Bound states of a network with three attractive vertices and three leads

The wires are AB, AC, BC, BD, CE, CF of length 1. Half-infinite leads start at A, B and E. A continuous ψ has the energy ∫ψ′² + Σαψ(vertex)², with α = −2 at C and D; α = −1 at E; α = 0 at A, B and F. Count the levels λ = −κ² below the continuum, and bound them.

Bounds on λ and κ are rounded outwards (lower ones down, upper ones up), and for the supersolution κ coth κℓ is rounded down and κ/sinh κℓ up. Percentages and factors come from the printed bounds, and are rounded up.

For given vertex values, named after the vertices, the least energy is approached with ψ linear on the wires and nearly constant on the leads:

2A² + 3B² + 2C² − D² + F² − 2AB − 2AC − 2BC − 2BD − 2CE − 2CF
= −(D + B)² + (F − C)² + 2(A − B/2 − C/2)² + (7/2)(B − 3C/7)² − (1/7)(C + 7E)² + 7E².

With two negative squares, there are exactly two negative levels.

Cutting every wire at its midpoint lowers all levels, and forcing ψ = 0 at a vertex's neighbours raises the lowest. Either way, each attractive vertex is left at the centre of a star, whose κ solves one equation.

vertex | cut star | pinned star
C | κ[4 tanh(κ/2)] = 2, κ ≤ 1.044 | unbound: Σ1/ℓ = 4 ≥ 2
D | κ[tanh(κ/2)] = 2, κ ≤ 2.4 | κ[coth(κ)] = 2, κ ≥ 1.91
E | κ[1 + tanh(κ/2)] = 1, κ ≤ 0.739 | unbound: Σ1/ℓ = 1 ≥ 1

So −5.76 ≤ λ₁ ≤ −3.64.

For given vertex values, the least energy plus κ²∫ψ² is a quadratic form. Its matrix Q has the diagonal α + κ×(leads) + Σκ coth κℓ and the off-diagonals −κ/sinh κℓ. At κ = 1.97, (κ coth κℓ, κ/sinh κℓ) is (2.048, 0.561) for ℓ = 1. Rounded down and applied to (1, 2, 1, 24, 1, 1), Q gives

A: 6.066×1 − 0.561×(2 + 1) = 4.383
B: 8.114×2 − 0.561×(1 + 1 + 24) = 1.642
C: 6.192×1 − 0.561×(1 + 2 + 1 + 1) = 3.387
D: 0.048×24 − 0.561×2 = 0.03
E: 3.018×1 − 0.561×1 = 2.457
F: 2.048×1 − 0.561×1 = 1.487

Such a positive vector with no negative row (a supersolution) makes Q positive semidefinite, so λ₁ ≥ −3.8809. In general Q has one negative pivot for each level below −κ². Take the pivots from A to F.

At κ = 1.961 they are 6.04, 8.03, 6.06, 0.00044, 2.91, 1.95, and at 1.96 the negative one is D's −0.00050, so −3.8456 ≤ λ₁ ≤ −3.8416.
At κ = 0.639 they are 2.90, 3.74, 1.82, −1.15, 0.313, 0.0025, and at 0.638 the negative ones are D's −1.2 and F's −0.0055, so −0.4084 ≤ λ₂ ≤ −0.4070.

Against those upper bounds, κ² of the deepest cut stars overstates the binding energies by at most 50% and a factor of 2.7, and the supersolution, with κ set just above the numerical ground state's, overstates the first by at most 1.1%.

With R the inverse of the zero-energy form's matrix, changing one α by −1/Rᵥᵥ makes that form singular, and a level passes through zero.

vertex | α | Rᵥᵥ | the count becomes
A | 0 | 4/7 | 3 for α < −7/4
B | 0 | 2/7 | 3 for α < −7/2
C | −2 | 0 | 2 for every α
D | −2 | −5/7 | 1 for α ≥ −3/5
E | −1 | 1/7 | 3 for α < −8
F | 0 | 1 | 3 for α < −1